A sum of squares for three coupled anharmonic coordinates

(a) A particle in three dimensions has H = −∇² + V with V = 9x⁴ + 4x²y² + y⁴/4 + yz + z²/2 (ħ²/2m = 1). E₀ is its lowest energy. Enclose E₀ between a sum of squares and a Gaussian.
(b) As in (a), with V = 9x⁴ + 4x²y² + y⁴/4 + yz + z².
(c) As in (a), with V = 9x⁴ + 4x²y² + y⁴/4 + yz + 9z².

Bounds are rounded outwards (lower ones down, upper ones up). Gaps and percentages come from the rounded numbers as printed.

(a) For any real vector field W, H = ΣAᵢ†Aᵢ + U with Aᵢ = ∂ᵢ + Wᵢ and U = V + div W − |W|². So E₀ ≥ min U.

W = (x/3, y/3, z/3) has div W = 1 and |W|² = x²/9 + y²/9 + z²/9, so
  U = 9x⁴ + 4x²y² + y⁴/4 − x²/9 − y²/9 + yz + 7z²/18 + 1
    = 9(x² + 5y²/54 − 11/81)² + (14/81)(y² − 67/42)² + 7x²y²/3 + 7x²/3 + (2/3)(y + 3z/4)² + z²/72 + 149/378
and E₀ ≥ 149/378 > 0.39.

W = (8x/3, 2y/3, z/3) has div W = 11/3 and |W|² = 64x²/9 + 4y²/9 + z²/9, so
  U = 9x⁴ + 4x²y² + y⁴/4 − 64x²/9 − 4y²/9 + yz + 7z²/18 + 11/3
    = 9(x² + 4y²/27 − 32/81)² + (17/324)(y² − 28/51)² + 4x²y²/3 + (2/3)(y + 3z/4)² + z²/72 + 1031/459
and E₀ ≥ 1031/459 > 2.24.

W = (12x/5, 9y/10 + 3z/10, 3y/10 + 3z/5) has div W = 39/10 and |W|² = 144x²/25 + 9y²/10 + 9yz/10 + 9z²/20, so
  U = 9x⁴ + 4x²y² + y⁴/4 − 144x²/25 − 9y²/10 + yz/10 + z²/20 + 39/10
    = 9(x² + 4y²/27 − 8/25)² + (17/324)(y² − 27/25)² + 4x²y²/3 + (1/15)(y + 3z/4)² + z²/80 + 7293/2500
and E₀ ≥ 7293/2500 > 2.91.

Upper bound. Let ψ² be Gaussian with covariance C = [[α, 0, 0], [0, β, κ], [0, κ, δ]] and mean 0, so that its kinetic energy is tr C⁻¹/4. Here ⟨V⟩ = 27α² + 4αβ + 3β²/4 + κ + δ/2. With α = 1/6, β = 1/2, δ = 1 and κ = −1/4, E₀ ≤ (3/2 + 4/7 + 2/7) + (3/4 + 1/3 + 3/16 − 1/4 + 1/2) = 1303/336 < 3.88.

So 2.91 ≤ E₀ ≤ 3.88, a gap of 24% of the zero-point energy (4.05). Numerically (uncertified) E₀ ≈ 3.804. On the same scale the lower bounds 0.39, 2.24 and 2.91 miss it by 84%, 39% and 22%, and the upper by 1.9%.

(b) W = (x/2, y/2, z/2) has div W = 3/2 and |W|² = x²/4 + y²/4 + z²/4, so
  U = 9x⁴ + 4x²y² + y⁴/4 − x²/4 − y²/4 + yz + 3z²/4 + 3/2
    = 9(x² + y²/9 − 1/8)² + (5/36)(y² − 6/5)² + 2x²y² + 2x² + (1/3)(y + 3z/2)² + 371/320
and E₀ ≥ 371/320 > 1.15.

W = (7x/3, 2y/3, 2z/3) has div W = 11/3 and |W|² = 49x²/9 + 4y²/9 + 4z²/9, so
  U = 9x⁴ + 4x²y² + y⁴/4 − 49x²/9 − 4y²/9 + yz + 5z²/9 + 11/3
    = 9(x² + 5y²/36 − 49/162)² + (11/144)(y² − 122/99)² + 3x²y²/2 + (1/2)(y + z)² + z²/18 + 30/11
and E₀ ≥ 30/11 > 2.72.

W = (49x/20, 19y/20 + 11z/40, 11y/40 + 19z/20) has div W = 87/20 and |W|² = 2401x²/400 + 313y²/320 + 209yz/200 + 313z²/320, so
  U = 9x⁴ + 4x²y² + y⁴/4 − 2401x²/400 − 313y²/320 − 9yz/200 + 7z²/320 + 87/20
    = 9(x² + 29y²/180 − 2401/7200)² + (59/3600)(y² − 11/10)² + 11x²y²/10 + (1/40)(y − 9z/10)² + 13z²/8000 + 85231/25600
and E₀ ≥ 85231/25600 > 3.32.

Upper bound. Here ⟨V⟩ = 27α² + 4αβ + 3β²/4 + κ + δ. With α = 1/6, β = 1/2, δ = 2/3 and κ = −1/6, E₀ ≤ (3/2 + 6/11 + 9/22) + (3/4 + 1/3 + 3/16 − 1/6 + 2/3) = 2231/528 < 4.23.

So 3.32 ≤ E₀ ≤ 4.23, a gap of 22% of the zero-point energy (4.20). Numerically (uncertified) E₀ ≈ 4.140. On the same scale the lower bounds 1.15, 2.72 and 3.32 miss it by 71%, 34% and 20%, and the upper by 2.1%.

(c) W = (x, y, z) has div W = 3 and |W|² = x² + y² + z², so
  U = 9x⁴ + 4x²y² + y⁴/4 − x² − y² + yz + 8z² + 3
    = 9(x² + y²/18 − 2/15)² + (2/9)(y² − 12/5)² + 3x²y² + 7x²/5 + (1/5)(y + 5z/2)² + 27z²/4 + 39/25
and E₀ ≥ 39/25 = 1.56.

W = (12x/5, 4y/5, 14z/5) has div W = 6 and |W|² = 144x²/25 + 16y²/25 + 196z²/25, so
  U = 9x⁴ + 4x²y² + y⁴/4 − 144x²/25 − 16y²/25 + yz + 29z²/25 + 6
    = 9(x² + 7y²/45 − 149/450)² + (29/900)(y² − 1/5)² + 6x²y²/5 + x²/5 + (3/10)(y + 5z/3)² + 49z²/150 + 1253/250
and E₀ ≥ 1253/250 = 5.012.

W = (12x/5, 29y/30 + 2z/15, 2y/15 + 89z/30) has div W = 19/3 and |W|² = 144x²/25 + 857y²/900 + 236yz/225 + 7937z²/900, so
  U = 9x⁴ + 4x²y² + y⁴/4 − 144x²/25 − 857y²/900 − 11yz/225 + 163z²/900 + 19/3
    = 9(x² + 17y²/108 − 8/25)² + (35/1296)(y² − 36/35)² + 7x²y²/6 + (1/100)(y − 22z/9)² + 983z²/8100 + 70654/13125
and E₀ ≥ 70654/13125 > 5.383.

Upper bound. Here ⟨V⟩ = 27α² + 4αβ + 3β²/4 + κ + 9δ. With α = 1/6, β = 1/2, δ = 1/6 and κ = 0, E₀ ≤ (3/2 + 1/2 + 3/2) + (3/4 + 1/3 + 3/16 + 3/2) = 301/48 < 6.271.

So 5.383 ≤ E₀ ≤ 6.271, a gap of 14% of the zero-point energy (6.19). Numerically (uncertified) E₀ ≈ 6.1877. On the same scale the lower bounds 1.560, 5.012 and 5.383 miss it by 75%, 19% and 13%, and the upper by 1.3%.